Free energy of a spin-1/2 Heisenberg cluster on a wheel of 10 spokes

Quantum spins a, b, c, d, e, f, g, h, i, j, k of size 1/2 have H = ΣJ S·S′ = a·b + a·c + a·d + a·e + a·f + a·g + a·h + a·i + a·j + a·k − (b·c + b·k + c·d + d·e + e·f + f·g + g·h + h·i + i·j + j·k). With ħ and Boltzmann's constant 1, bound F = −T ln Z at T = 1.

Bounds are rounded outwards (lower ones down, upper ones up), and the gaps between them come from the printed numbers.

There are 2¹¹ = 2048 states. With X = S(S + 1) = 3/4, the means mₙ of Hⁿ over them are m₁ = 0, m₂ = ΣJ²XX′/3 = (10×(3/4)² + 10×(3/4)²)/3 = 15/4 and, with ten triangles, m₃ = (2/3)ΣΠ(JX) − ΣJ³XX′/6 = (2/3)(−10×27/64) − 0/6 = −45/16. Exact integer traces give the next ones as 615/16, −4275/64, 18765/32, −199185/128.

Adding angular momenta, a·(b + c + d + e + f + g + h + i + j + k) ≥ −3, −c·(b + d) ≥ −1/2, −k·(b + j) ≥ −1/2, −e·(d + f) ≥ −1/2, −g·(f + h) ≥ −1/2 and −i·(h + j) ≥ −1/2, so H ≥ −11/2. Likewise a·(b + c + d + e + f + g + h + i + j + k) ≤ 5/2, −c·(b + d) ≤ 1, −k·(b + j) ≤ 1, −e·(d + f) ≤ 1, −g·(f + h) ≤ 1 and −i·(h + j) ≤ 1, so H ≤ 15/2.

Z/2048 is the mean over the spectrum of φ(x) = exp(−x), whose derivatives alternate in sign. A Gauss, Radau or Lobatto rule replaces the spectrum by a few weighted nodes with the same first K moments. It fixes none, one or both of those two ends as nodes, and the others are the roots of an orthogonal polynomial. By Hermite's remainder it overestimates Z if it has a node at −11/2, and otherwise underestimates it.
K = 2: Radau gives (15/136) φ(−11/2) + (121/136) φ(15/22) ≈ 26.99 + 0.45, so F ≥ −10.937.
   Radau gives (15/16) φ(−1/2) + (1/16) φ(15/2) ≈ 1.546 + 3×10⁻⁵, so F ≤ −8.060.
K = 3: Lobatto gives (155/2002) φ(−11/2) + 0.8988 φ(11/40) + (179/7514) φ(15/2) ≈ 18.94 + 0.68 + 1×10⁻⁵, so F ≥ −10.602.
   Gauss, from the roots of 4x² + 3x − 15, gives 0.40494 φ((−3 − √249)/8) + 0.59506 φ((−3 + √249)/8) ≈ 4.2353 + 0.1204, so F ≤ −9.096.
K = 4: Radau, from the roots of 1432x² − 1016x − 3945, gives 0.031694 φ(−11/2) + 0.5340 φ(−1.343) + 0.4343 φ(2.052) ≈ 7.755 + 2.045 + 0.056, so F ≥ −9.913.
   Radau, from the roots of 248x² + 376x − 835, gives 0.318503 φ(−2.74341) + 0.6755 φ(1.227) + (19/3187) φ(15/2) ≈ 4.950 + 0.198 + 3×10⁻⁶, so F ≤ −9.263.
K = 5: Lobatto, from the roots of 9198x² + 236x − 27199, gives 0.024544 φ(−11/2) + 0.44882 φ(−1.7325) + 0.5243 φ(1.707) + 0.002366 φ(15/2) ≈ 6.006 + 2.538 + 0.095 + 1×10⁻⁶, so F ≥ −9.781.
   Gauss, from the roots of 1520x³ + 1872x² − 14176x − 2745, gives 0.15026 φ(−3.6507) + 0.5961 φ(−0.1896) + 0.2536 φ(2.609) ≈ 5.785 + 0.721 + 0.019, so F ≤ −9.500.
K = 6: Radau, from the roots of x³ − 0.67070x² − 7.9767x + 3.4346, gives 0.013584 φ(−11/2) + 0.24174 φ(−2.7225) + 0.5810 φ(0.4250) + 0.1637 φ(2.968) ≈ 3.324 + 3.679 + 0.380 + 0.008, so F ≥ −9.625.
   Radau, from the roots of x³ + 2.16985x² − 7.90377x − 4.96502, gives 0.11962 φ(−3.8779) + 0.54313 φ(−0.56363) + 0.3365 φ(2.272) + 0.0007493 φ(15/2) ≈ 5.7804 + 0.9543 + 0.0347 + 4×10⁻⁷, so F ≤ −9.537.

Twenty traces took 4 s. Gaps are relative to −T ln 2048 − F, which is 1.96 at the last row's midpoint, and some odd K are skipped.
K | F ≥ | F ≤ | gap
6 | −9.625 | −9.537 | 4.5%
7 | −9.606 | −9.577 | 1.5%
8 | −9.5908 | −9.5827 | 0.41%
9 | −9.5894 | −9.5873 | 0.11%
10 | −9.58834 | −9.58785 | 0.025%
12 | −9.588203 | −9.588183 | 0.0010%
14 | −9.58819809 | −9.58819751 | 3.0×10⁻⁵%
For the lower bound at K = 6, the bond-by-bond floor −10 gives −10.009.

The susceptibility has χT = tr M²e^(−H/T)/Z, with M = ΣSᶻ. The same rules bound that trace, on the spectrum weighted by M², and it is divided by the opposite bound on Z. The mean of M² over all states is ΣX/3 = 11/4, that of M²H is (2/9)ΣJXX′ = 0, and higher powers of H give 45/4, −1095/64, 9065/64, −110675/256. With K = 12:
T | F ≥ | F ≤ | χT ≥ | χT ≤
4 | −30.993 | −30.992 | 2.804 | 2.805
2 | −16.265 | −16.264 | 3.055 | 3.056
1 | −9.589 | −9.588 | 4.143 | 4.144
1/2 | −6.984 | −6.979 | 6.29 | 6.38
1/4 | −6.12 | −6.05 | 6.82 | 9.72